A spin-6 Bose gas with collision energies 7, 5, 7, 7, 0, 0, 2: bounds for all particle numbers

N bosons of spin f = 6 share one spatial mode, so each has 13 states. With n_F the number of pairs of total spin F = 0, 2, 4, 6, 8, 10, 12,
H = 7 n₀ + 5 n₂ + 7 n₄ + 7 n₆ + 2 n₁₂.
Bound the ground-state energy E_N for every N, and the energy per pair e = lim 2E_N/N².

Bounds are rounded outwards (lower ones down, upper ones up), and the certificate's constant and x_F terms down. Gaps and percentages come from the printed numbers.

The energy per pair is linear in the fractions x_F of pairs with each F, and any condensate bounds it from above. In one Zeeman state the x_F are squared Clebsch–Gordan coefficients, and the energies are about 2 for |6⟩, 1.043 for |5⟩, 0.8199 for |4⟩, 2.540 for |3⟩, 3.070 for |2⟩, 3.008 for |1⟩ and 3.173 for |0⟩. The lowest has x = (0, 0, 0, 0, 45/133, 110/437, 66/161) and the energy 132/161. Among all superpositions of two Zeeman states, the following have the two lowest interior minima. The state √p |5⟩ + √(1 − p) |2⟩ has at most (24/23) p² + 3.0703 (1 − p)² + (180/161) p(1 − p), which is at most 0.966 at p = 0.838. The state √p |5⟩ + √(1 − p) |3⟩ has at most (24/23) p² + 2.5397 (1 − p)² + (320/161) p(1 − p), which is at most 1.042 at p = 0.969. A search over all 13 amplitudes finds nothing below the best of these, so e ≤ 0.820, with x ≈ (0, 0, 0, 0, 0.338, 0.252, 0.410).

For k = 1, …, 12, the rank-k multipole's square, N + 2 Σ R_k(F) n_F with the 6j symbol R_k(F) = 13{6 6 F; 6 6 k}, isn't negative. So G_k = Σ R_k(F) x_F ≥ −1/(N − 1), which tends to 0. Minimizing over the x_F under such conditions bounds e from below. Start from e ≥ 0 at x₈ = 1, and each time impose the violated one that gains most. Bounds come from the unrounded minima.
1. G₂ = (770 x₀ + 609 x₂ + 280 x₄ − 105 x₆ − 370 x₈ − 275 x₁₀ + 484 x₁₂)/770 is −37/77 there. Imposing G₂ ≥ 0 gives e ≥ 0.724, at x₁₀ = 44/69 and x₁₂ = 25/69. In its place, G₁ (which was −0.14) would give no gain, G₅ (which was −0.18) would give no gain and G₆ (which was −0.33) would give no gain.
2. G₃ = (−308 x₀ − 184 x₂ + 19 x₄ + 140 x₆ + 58 x₈ − 132 x₁₀ + 121 x₁₂)/308 is −11/84 there. Imposing G₃ ≥ 0 gives e ≥ 0.770, at x₈ ≈ 0.182, x₁₀ ≈ 0.433 and x₁₂ ≈ 0.385.
All 12 now hold. As Σ x_F = 1,
7 x₀ + 5 x₂ + 7 x₄ + 7 x₆ + 2 x₁₂ ≥ 0.7695 + 1.74 G₂ + 0.348 G₃ + 4.8385 x₀ + 3.0622 x₂ + 5.5763 x₄ + 6.3095 x₆,
so for every N, 0.7695 N(N − 1) − 2.088 N ≤ 2E_N ≤ (132/161) N(N − 1). This certificate is rounded. The unrounded one, which isn't printed, proves the stronger 0.770.

Unrounded, the best condensate has, for k ≤ 8, G₁ ≈ 0.38, G₂ ≈ 0.0052, G₃ ≈ 0.12, G₄ ≈ 0.20, G₅ ≈ 0.062, G₆ ≈ 0.0045, G₇ ≈ 0.10, G₈ ≈ 0.16. With its energy rounded up to 0.820, the excess of 0.0505 over 0.7695 comes from the certificate's terms (multiplier times value in the unrounded state), led by 0.348·0.117 for G₃ (81%) and 1.74·0.00519 for G₂ (18%). The other 1% is rounding.

Any q of the bosons have at least the q-particle ground energy, so that energy per pair also bounds e. It can be taken for the plain H, or after subtracting the best multiples of the G_k.
q | levels | e ≥, plain | e ≥, with G_k | gap | time
2 | 7 | 0.000 | 0.770 | 2.8% | 1 ms
3 | 25 | 0.175 | 0.770 | 2.8% | 70 ms
4 | 86 | 0.473 | 0.770 | 2.8% | 0.2 s
6 | 676 | 0.594 | 0.770 | 2.8% | 0.9 s
Gaps are shares of 236/91 − 0.820, the gain over the mean pair energy. So 0.770 ≤ e ≤ 0.820, with the lower bound from the unrounded certificate. With the energy capped at that upper bound, the linear program proves that the optimal condensate has x₀ ≤ 0.008 and a spin per boson, √(42 G₁), of 3.93 to 4.43.

At finite N, the bounds on E_N are:
N | ≥ (same certificate) | ≥ (linear program at this N) | ≤ (diagonalization) | ≤ (condensate)
4 | 0.4 | 0.4 | 2.9 | 5.0
5 | 2.4 | 2.4 | 5.4 | 8.2
6 | 5.2 | 5.2 | 9.0 | 12.3
8 | 13.1 | 13.2 | 18.5 | 23.0
9 | 18.3 | 18.3 | 24.5 | 29.6